The order of the low levels of HeH₃³⁺ (60° rhombus, R = 1.5 bohr)

Two electrons move in the continuum around fixed nuclei: He, H(1), H(2) and H(3) go round a rhombus of side R, whose angle at He is 60°, where R = 1.5. In atomic units Ĥ = h₁ + h₂ + 1/r₁₂, with h = −∇²/2 − 2/r_He − 1/r_H(1) − 1/r_H(2) − 1/r_H(3). Energies omit the nuclear repulsion, 3·1/1.5 + 2·2/1.5 + 2/2.598 ≈ 5.436. The point group is C2v, with He at (0, 0, 1.04), H(1) at (0, 0.75, −0.26), H(2) at (0, 0, −1.56) and H(3) at (0, −0.75, −0.26). Levels are numbered 1¹A₁, 2¹A₁, … in each sector. How much of their order can be proved?

Bounds are rounded outwards (lower ones down, upper ones up). Gaps come from the printed numbers.

The states of h below −0.6 are counted by the eigenvalues above 1 of its Birman–Schwinger kernel. Expanding that in 2024 Sturmians, with a bound on the rest, shows that eigenvalue number 30 is at most 0.969, so there are only 29: 12×a₁ + 7×b₂ + 7×b₁ + 3×a₂. Gaussian orbitals |i⟩ approximate those, and 5×a₁ + 2×b₂ + 2×b₁ + a₂ more allow for correlation. Bounds on their residuals prove h ≥ Σ eᵢ|i⟩⟨i| − 0.6(1 − P), where P projects on all 39. These are the main ones used below, with their radius about the centre of charge, their mean inverse distance from each kind of centre (which shows where they sit) and their e:

orbital | √⟨r²⟩ | ⟨1/r_He⟩ | ⟨1/r_H(1)⟩ | ⟨1/r_H(2)⟩ | e
1a₁ | 1.15 | 1.75 | 0.82 | 0.47 | −3.862
2a₁ | 1.39 | 0.95 | 0.91 | 0.88 | −2.869
1b₂ | 1.53 | 0.65 | 0.96 | 0.54 | −2.284
1b₁ | 1.79 | 0.64 | 0.62 | 0.48 | −1.934
3a₁ | 2.0 | 0.61 | 0.68 | 1.03 | −1.835
4a₁ | 2.5 | 0.61 | 0.47 | 0.37 | −1.544
2b₂ | 2.3 | 0.56 | 0.53 | 0.47 | −1.395
2b₁ | 2.5 | 0.50 | 0.46 | 0.49 | −1.311
5a₁ | 3.1 | 0.46 | 0.41 | 0.40 | −1.232

Without repulsion a configuration has its bare energy, the sum of its e. A state with an electron outside P is only known to lie above −3.862 − 0.6 = −4.462, a ceiling on every bound from these orbitals. Bazley's projection restores part of the repulsion: by Cauchy–Schwarz, 1/r₁₂ is at least the operator that is (Q r₁₂ Q)⁻¹ on a set Q of configurations and 0 elsewhere, so that replacement lowers every level. Here Q holds all 1521 products, and the true Ĥ in the same space gives upper bounds (37 s). Each gap is relative to the level's distance below the one-electron ion at −3.860.

level | leading configuration (uncertified) | its bare energy | lower | upper | gap
1¹A₁ | (1a₁)² 91% | −3.862 − 3.862 = −7.724 | −6.792 | −6.743 | 1.7%
1³A₁ | 1a₁ 2a₁ 98% | −3.862 − 2.869 = −6.731 | −6.185 | −6.174 | 0.48%
2¹A₁ | 1a₁ 2a₁ 83% | −3.862 − 2.869 = −6.731 | −5.924 | −5.866 | 2.9%
1³B₂ | 1a₁ 1b₂ 98% | −3.862 − 2.284 = −6.146 | −5.585 | −5.570 | 0.88%
1¹B₂ | 1a₁ 1b₂ 94% | −3.862 − 2.284 = −6.146 | −5.485 | −5.453 | 2.0%
1³B₁ | 1a₁ 1b₁ 96% | −3.862 − 1.934 = −5.796 | −5.262 | −5.251 | 0.79%
2³A₁ | 1a₁ 3a₁ 96% | −3.862 − 1.835 = −5.697 | −5.215 | −5.198 | 1.3%
1¹B₁ | 1a₁ 1b₁ 91% | −3.862 − 1.934 = −5.796 | −5.195 | −5.174 | 1.6%
3¹A₁ | 1a₁ 3a₁ 58% | −3.862 − 1.835 = −5.697 | −5.159 | −5.121 | 3.0%
4¹A₁ | (2a₁)² 45% | −2.869 − 2.869 = −5.738 | −5.020 | −4.983 | 3.3%
3³A₁ | 1a₁ 4a₁ 95% | −3.862 − 1.544 = −5.406 | −4.968 | −4.956 | 1.1%
5¹A₁ | 1a₁ 4a₁ 63% | −3.862 − 1.544 = −5.406 | −4.914 | −4.875 | 3.8%
2³B₂ | 1a₁ 2b₂ 91% | −3.862 − 1.395 = −5.257 | −4.806 | −4.792 | 1.5%
2¹B₂ | 1a₁ 2b₂ 83% | −3.862 − 1.395 = −5.257 | −4.792 | −4.771 | 2.3%
2³B₁ | 1a₁ 2b₁ 92% | −3.862 − 1.311 = −5.173 | −4.757 | −4.741 | 1.8%
2¹B₁ | 1a₁ 2b₁ 86% | −3.862 − 1.311 = −5.173 | −4.742 | −4.721 | 2.4%
4³A₁ | 1a₁ 5a₁ 91% | −3.862 − 1.232 = −5.094 | −4.731 | −4.722 | 1.0%

The same calculation puts every other level at −4.711 or above, so exactly 9·1 + 8·3 = 33 states lie lower, counting each level's spin and spatial degeneracy. The proved order is 1¹A₁ < 1³A₁ < 2¹A₁ < 1³B₂ < 1¹B₂ < 1³B₁ < 2³A₁ < 1¹B₁ < 3¹A₁ < 4¹A₁ < 3³A₁ < 5¹A₁ < {2³B₂, 2¹B₂} < {2³B₁, 2¹B₁, 4³A₁}, with chains of overlapping enclosures in braces. Within braces, 2³B₁ lies below 4³A₁. Repulsion puts 2³A₁ below 1¹B₁, although 1a₁ 3a₁ starts 0.099 above 1a₁ 1b₁.

Separate Temple–Lehmann bounds with correlated Gaussians narrow 1¹A₁ to [−6.7483738, −6.7483240], 1³A₁ to [−6.1754038, −6.1753582] and 1³B₂ to [−5.572402, −5.572286].

Where one configuration makes up at least half of both a triplet and a singlet of the same symmetry, the best of these enclosures test Hund's rule. The means are those of the pure configuration in each spin:

configuration | levels | ⟨r₁₂⟩ | ⟨1/r₁₂⟩ | singlet − triplet | lower level
1a₁ 2a₁ | 1³A₁, 2¹A₁ | 1.99, 1.53 | 0.575, 0.939 | [0.2513582, 0.3094038] | triplet
1a₁ 1b₂ | 1³B₂, 1¹B₂ | 1.93, 1.67 | 0.596, 0.771 | [0.087286, 0.119402] | triplet
1a₁ 1b₁ | 1³B₁, 1¹B₁ | 2.03, 1.82 | 0.575, 0.705 | [0.056, 0.088] | triplet
1a₁ 3a₁ | 2³A₁, 3¹A₁ | 2.35, 2.27 | 0.513, 0.640 | [0.039, 0.094] | triplet
1a₁ 4a₁ | 3³A₁, 5¹A₁ | 2.44, 2.38 | 0.476, 0.568 | [0.042, 0.093] | triplet
1a₁ 2b₂ | 2³B₂, 2¹B₂ | 2.37, 2.32 | 0.504, 0.565 | [0.000, 0.035] | undecided
1a₁ 2b₁ | 2³B₁, 2¹B₁ | 2.60, 2.56 | 0.460, 0.501 | [−0.001, 0.036] | undecided